Is there a gap in a qubit chain with the moves 0010 ↔ 0100 and 0011 ↔ 0101?

Each site of an infinite chain has the states |0⟩, |1⟩, and H = Σhᵢ, where hᵢ acts on 4 consecutive sites as P₁ + P₂ + P₃, with orthogonal projectors on
P₁: |0010⟩ − |0100⟩
P₂: |0011⟩ − 3|0101⟩
P₃: the span of |0110⟩, |1000⟩, |1100⟩
Bound Δ, the infimum of the positive spectrum over all finite defects and domain walls between zero-energy states.

All bounds are rounded outwards (lower ones down, upper ones up). The percentage width comes from the printed bounds, as does the percentage after “at least”, which is rounded down.

The moves conserve the count N(1). Up to period 3, the repeating patterns on which no term acts are 0 and 1.

Upper bounds. H maps a finite defect in such patterns only to other shapes and positions of it, and any positive level among these is at least Δ (z is the Bloch phase per step, tried at ±1). A search of hundreds of defects for low levels gave these examples:
- …000 1 000… only hops, in steps of 1. On it 2H = 4 − z − z⁻¹. At z = 1 this is 1.
- …111 00 111… and …111 010 111… form a closed class, which stays in place. On it 10H = [[11,−3], [−3,9]]. Here the lowest level is (10 − √10)/10 ≤ 0.6838.
- …111 000 111…, …111 0010 111…, …111 0100 111…, …111 01010 111… and …111 00110 111… form a closed class, which stays in place. On it 10H = [[21,−3,0,0,0], [−3,24,−5,0,0], [0,−5,6,−3,0], [0,0,−3,18,−3], [0,0,0,−3,21]]. Here the lowest level is at most 0.4043.
- …000 111… reaches more than 1000 shapes. Keeping 3, 10, 40, 200, 1000 of them, always adding the narrowest neighbour (widths up to 3, 5, 7, 10, 12), and minimizing ⟨H²⟩/⟨H⟩, which ignores zero modes, gives Δ ≤ 0.164, 0.0224, 0.018515, 0.0184882, 0.0184882.

On 5 sites, h₁+h₂ splits the strings on which it acts into connected classes:
00010 00100 01000: [[1,−1,0], [−1,2,−1], [0,−1,3]]/2, characteristic polynomial (x − 1)(4x² − 8x + 1), eigenvalues (2 − √3)/2, 1, (2 + √3)/2
00011 00101 01001: [[1,−3,0], [−3,14,−5], [0,−5,5]]/10, characteristic polynomial x(20x² − 40x + 11), eigenvalues 0, (10 − 3√5)/10, (10 + 3√5)/10
00110 01010: [[11,−3], [−3,9]]/10, characteristic polynomial 10x² − 20x + 9, eigenvalues (10 − √10)/10, (10 + √10)/10
00111 01011 (and 2 more with this spectrum): [[1,−3], [−3,9]]/10, eigenvalues 0, 1
01100 (and 1 more with this spectrum): 2
01101 (and 5 more with this spectrum): 1

On 7 sites, h₁+h₂+h₃+h₄ has these lowest classes:
0000011 0000101 0001001 0010001 0100001: [[1,−3,0,0,0], [−3,14,−5,0,0], [0,−5,10,−5,0], [0,0,−5,20,−5], [0,0,0,−5,15]]/10, characteristic polynomial 80x⁵ − 480x⁴ + 1004x³ − 856x² + 247x − 4, eigenvalues 0.0172, 0.551, 1.24, 1.73, …
the 9 strings connected to 0000111: eigenvalues 0.0177, 0.521, 0.958, 1.06, …
0001110 0010110 0011010 0100110 0101010: [[1,−3,0,0,0], [−3,24,0,−5,0], [0,0,11,0,−3], [0,−5,0,16,−3], [0,0,−3,−3,18]]/10, characteristic polynomial 2000x⁵ − 14000x⁴ + 35180x³ − 37900x² + 15467x − 783, eigenvalues 0.0586, 0.961, 1.30, 2.00, …
0001111 0010111 0011011 0100111 0101011: [[1,−3,0,0,0], [−3,14,0,−5,0], [0,0,11,0,−3], [0,−5,0,6,−3], [0,0,−3,−3,18]]/10, characteristic polynomial (x − 1)(2000x⁴ − 8000x³ + 9180x² − 2360x + 9), eigenvalues 0.00387, 0.354, 1, 1.65, …
0011101 0101101 (and 1 more with this spectrum): [[1,−3], [−3,19]]/10, characteristic polynomial 10x² − 20x + 1, eigenvalues (10 − 3√10)/10, (10 + 3√10)/10

Lower bounds. Let εₘ be the least nonzero level of m consecutive terms with open ends. Terms more than 3 apart commute, so their products are ≥ 0, and ‖h‖ ≤ 1. Squaring the block and adding its translates, as Knabe did, then gives Δ ≥ (mεₘ − 3²)/(m − 3), which no length below makes positive. More flexibly, a semidefinite program makes Σᵢⱼhᵢhⱼ/(m − |i − j|) − γΣhᵢ/m + Y⊗1 − 1⊗Y ≥ 0 on the block, where Y acts on the excited states of m − 1 terms, within each class of strings that they connect. Over all translates Y cancels and only distant products are missing, so H² ≥ γH and Δ ≥ γ.
m | largest matrix | εₘ ≥ | in the class of | unknowns in Y | γ | seconds
4 | 9 | 0.00387 | 0001111 | 91 | fails (≈ −0.020) | 0.1
5 | 14 | 0.00387 | 00011111 | 266 | 0.0132 | 0.6
6 | 28 | 0.00387 | 000111110 | 816 | 0.0174 | 1
7 | 48 | 0.00387 | 0001111101 | 2526 | 0.0184859 | 8
8 | 90 | 0.00387 | 00011111010 | 8253 | 0.0184871 | 100
9 | 165 | 0.00387 | 000111110111 | – | not run | 0.8

What mattered at m = 6. Each version of that inequality is limited by a worst block state (uncertified), whose products at distance 0, 1, … add up to about the best γ, in units of its energy. With Y = 0 it has 50, 5, 45, ≈0, ≈0, ≈0% of its energy on successive terms (averaged over degenerate states), whereas Y forces equal shares.
version | % of its energy in the leading parts of h | products by distance | γ
Y = 0 | P₂: 92, P₁: 5, P₃: 3 | 1.000, −0.134, −1.322, ≈0, ≈0, ≈0 | none
no products beyond distance 3 | P₁: 68, P₂: 21, P₃: 11 | 1.000, −0.953, −0.089, 0.030 | none
full | P₁: 68, P₂: 23, P₃: 9 | 1.0000, −0.9578, −0.0829, 0.0365, 0.0182, 0.0034 | 0.0174

So 0.0184871 ≤ Δ ≤ 0.0184882, a width of 0.0059% of the upper bound. The level ε₉ ≤ 0.00388, with 50, 8, 42, ≈0, ≈0, ≈0, ≈0, ≈0, ≈0% of its energy on successive terms (averaged over its degenerate states), lies at least 79% below Δ: the ends put it inside the bulk gap.